The transverse-field Ising model on a 12-site fragment of the face-centred cubic lattice, at Γ = 1.5

With Pauli matrices on 12 sites, H = C − Γ Σ Xᵢ and C = Σ J ZᵢZⱼ over 23 bonds:
J = 1 on 1–3, 1–6, 2–5, 2–7, 3–6, 3–8, 3–10, 4–6, 4–7, 4–10, 4–11, 4–12, 5–7, 5–9, 5–11, 6–10, 6–12, 7–11, 7–12, 8–10, 9–11, 10–12, 11–12
Bound the lowest energy E₀.

Bounds are rounded outwards (lower ones down, upper ones up), and the values g(b) are rounded down before they are summed. Errors come from the printed bounds.

C is least, −9, in 50 configurations, such as {6,7,10,11} down, which frustrates 1–3, 2–5, 3–8, 4–12, 5–9, 6–10, 7–11. So −9 − 12×1.5 = −27 ≤ E₀ ≤ −18, the energy with every X = 1. Give each site half of its bonds' energy, of size at most ½Σ|J|. Xᵢ anticommutes with that, so E₀ ≥ −4×√(1.5² + 1²) − 2×√(1.5² + 2²) − 6×√(1.5² + 2.5²) ≥ −29.704. That ignores frustration. Sharing out only 0.3C, and bounding the rest by C's minimum, E₀ ≥ −0.7×9 − 4×√(1.5² + 0.3²) − 2×√(1.5² + 0.6²) − 6×√(1.5² + 0.75²) ≥ −25.713.

No off-diagonal element is positive, so E₀ ≥ min Hψ/ψ over configurations, for any ψ > 0 (Barta). Take ψ = r^(C/2) with r = 0.795. If flipping site i raises C by 2bᵢ, then Hψ/ψ = Σ g(bᵢ) with g(b) = −b/2 − 1.5×0.795ᵇ, which is at least −2.977 at b = 5, −2.6 at 4, −2.254 at 3, −1.949 at 2, −1.693 at 1, −1.5 at 0, −1.387 at −1, −1.374 at −2, −1.486 at −3, −1.756 at −4, −2.224 at −5. The worst configuration at each value of C:
C | configurations | down spins of the worst | Hψ/ψ
−9 | 50 | {6,7,10,11} | 6g(3) + 6g(0) ≥ −22.524
−7 | 288 | {6,7,9,10} | g(5) + 2g(3) + g(2) + 2g(1) + 5g(0) + g(−1) ≥ −21.707
−5 | 488 | {6,7,8,9} | 2g(5) + 2g(2) + 4g(0) + 4g(−1) ≥ −21.4
−3 | 680 | {3,4,5} | g(5) + 2g(4) + 4g(0) + 4g(−1) + g(−3) ≥ −21.211
−1 | 832 | {6,7,8} | 2g(5) + g(2) + 3g(0) + 3g(−1) + 2g(−2) + g(−3) ≥ −20.798
1 | 544 | {5,6,8} | g(5) + g(4) + g(2) + 4g(0) + g(−1) + 4g(−3) ≥ −20.857
3 | 408 | {6,7} | 2g(5) + 2g(0) + 2g(−1) + 4g(−2) + 2g(−3) ≥ −20.196
5 | 368 | {2,6,8} | g(5) + 2g(2) + 2g(0) + g(−1) + 2g(−2) + 3g(−3) + g(−5) ≥ −20.692
7 | 172 | {3,5} | 2g(4) + 4g(0) + 4g(−3) + 2g(−5) ≥ −21.592
9 | 128 | {6,8} | g(5) + g(2) + 2g(0) + g(−1) + 2g(−2) + 2g(−3) + g(−4) + 2g(−5) ≥ −21.237
11 | 56 | {2,3} | g(4) + g(2) + 2g(0) + 2g(−2) + 3g(−3) + 3g(−5) ≥ −21.427
13 | 40 | {6} | g(5) + g(0) + 4g(−2) + 3g(−3) + g(−4) + 2g(−5) ≥ −20.635
15 | 32 | {3} | g(4) + 2g(0) + 2g(−2) + 2g(−3) + g(−4) + 4g(−5) ≥ −21.972
19 | 8 | {1} | g(2) + 4g(−2) + g(−3) + g(−4) + 5g(−5) ≥ −21.807
23 | 2 | {} | 4g(−2) + 2g(−4) + 6g(−5) ≥ −22.352
So Barta's bound is E₀ ≥ −22.524.

The eigenvector certifies −20.62710 ≤ E₀ ≤ −20.62709. It has mean X ≈ 0.89, and weight ≈ 0.14 on the 50 minima of C. Optimized Barta and Rayleigh bounds, with sizes counted after symmetry, and errors from that upper end relative to the 2.62709 that it gains below −18:
  log ψ ∝ C (1 parameter): −22.511 (72%) and −20.535 (3.5%)
  a weight per bond (6 parameters): −21.694 (41%) and −20.573 (2.1%)
  + ZᵢZⱼ at distance 2 (11 parameters): −21.058 (16%) and −20.6219 (0.20%)
  + all ZᵢZⱼ (16 parameters): −20.947 (12%) and −20.6250 (0.080%)
  + any function of each bᵢ (24 parameters, 0.1 s): −20.724 (3.7%) and −20.6265 (0.022%)
Minimizing ⟨H⟩ subject only to ⟨O†O⟩ ≥ 0 needs no enumeration. It gives −20.879 (9.6%; 52 moments) with O spanned by 1 and single Paulis, −20.879 (9.6%; 116 moments) with bond ZZ too and −20.6335 (0.24%; 679 moments, 1 s) with all bond strings.

The two simple lower bounds at other fields, each retuned, with wC shared out among the sites and the rest bounded by C's minimum:
Γ | w | anticommutation ≥ | r | Barta ≥ | E₀ ≤
0.25 | 0.05 | −11.79 | 0.57 | −10.78 | −10.20
1 | 0.2 | −20.15 | 0.743 | −17.47 | −15.58
3 | 0.6 | −42.43 | 0.872 | −38.94 | −37.51
10 | 1 | −122.45 | 0.9539 | −121.09 | −120.52